Two spin-½ fermions in a double well, in one dimension

Two spin-½ fermions (ħ = m = 1) move in the continuum on the whole line, in the potential v(x) = −4/cosh²((x + 1.5)/0.75) − 4.5/cosh²((x − 1.5)/0.75). They have the Rydberg-dressed repulsion w(r) = 0.5/[1 + (r/2)⁶]. E is the lowest singlet, and E′ the lowest triplet.

Bounds, including those on v and orbital energies, are rounded outwards (lower ones down, upper ones up). Tabulated gaps come from the printed numbers.

Cutting the line at ±5 with Neumann conditions can only lower E, and v ≥ −0.002 outside. With one or two particles out there, their repulsion dropped and the rest bounded as below, the energy is at least −2.909 − 0.002 = −2.911 or −2 × 0.002 = −0.004. So a lower bound for |x| < 5 holds on the whole line, up to −2.911.

Inside the cuts, orbitals 1 to 3 have energies of at least −2.909, −2.521, −0.701. Dropping w gives E ≥ −2 × 2.909 = −5.818.

A preliminary trial state gives E ≤ −5.37. Bazley's inequality w ≥ P[P(w + c)⁻¹P]⁻¹P − c holds for any projection P and shift c > 0. If P keeps the orbital products with energy under the cutoff −5.37 + c, all others stay at or above −5.37, and a finite matrix gives the bound. For the orbitals (1,1) alone, ⟨w⟩ ≈ 0.491 would become 1/0.4016 − 2 ≈ 0.490 at c = 2. The cutoff −3.37 keeps (1,1), (1,2), (1,3) and (2,2), where 1/(w + 2) ≈ [[0.402, −0.006, −0.0002, −0.001], [−0.006, 0.481, −0.010, 0.007], [−0.0002, −0.010, 0.423, −0.001], [−0.001, 0.007, −0.001, 0.402]]. From unrounded entries and orbital energies, H becomes [[−5.3271, 0.0315, 0.0021, 0.0030], [0.0315, −5.3484, 0.0515, −0.0376], [0.0021, 0.0515, −3.2424, 0.0038], [0.0030, −0.0376, 0.0038, −4.5536]], which gives −5.374. The final trial state's main configurations in the first eight orbitals have these uncertified weights.
orbitals | energy | in that matrix's lowest state | in the final trial state
(1,2) | −2.909 − 2.521 = −5.430 | 0.6781 | 0.6748
(1,1) | −2 × 2.909 = −5.818 | 0.3199 | 0.3227
(2,2) | −2 × 2.521 = −5.042 | 0.0016 | 0.0016
(1,3) | −2.909 − 0.701 = −3.610 | 0.0004 | 0.0004
(2,3) | −2.521 − 0.701 = −3.222 | left out | 0.0003
all others | – | under 0.0005 | 0.0002

Rayleigh–Ritz with walls at ±5 gives upper bounds, and gaps are relative to w's effect, 0.445.
c | cutoff | Neumann states | lower | upper | gap | time
2 | −3.37 | 4 | −5.3731 | −5.3710 | 0.47% | 20 ms
5 | −0.37 | 22 | −5.37261 | −5.37249 | 0.027% | 30 ms
10 | 4.63 | 68 | −5.372580 | −5.372563 | 0.0038% | 30 ms
So −5.372580 ≤ E ≤ −5.372563. Even without w, the enclosures of the orbital energies would leave a gap of 6.0×10⁻⁶. Removing one particle leaves one particle in [−2.90866, −2.90865], costing 2.463903 to 2.463930.

The same method encloses the other state.
state | bound without w (inside the cuts) | main orbitals and weight | lower | upper | minus E
lowest triplet | −5.430 | (1,2), over 99% | −5.354893 | −5.354880 | [0.017670, 0.017700]

Other repulsions give:
w | E | E′ − E
0.05/[1 + (r/2)⁶] | [−5.76830, −5.76828] | [0.34697, 0.34701]
0.125/[1 + (r/2)⁶] | [−5.69491, −5.69489] | [0.28501, 0.28505]
0.25/[1 + (r/2)⁶] | [−5.57343, −5.57341] | [0.18224, 0.18228]
0.75/[1 + (r/2)⁶] | [−5.32374, −5.32372] | [0.00368, 0.00372]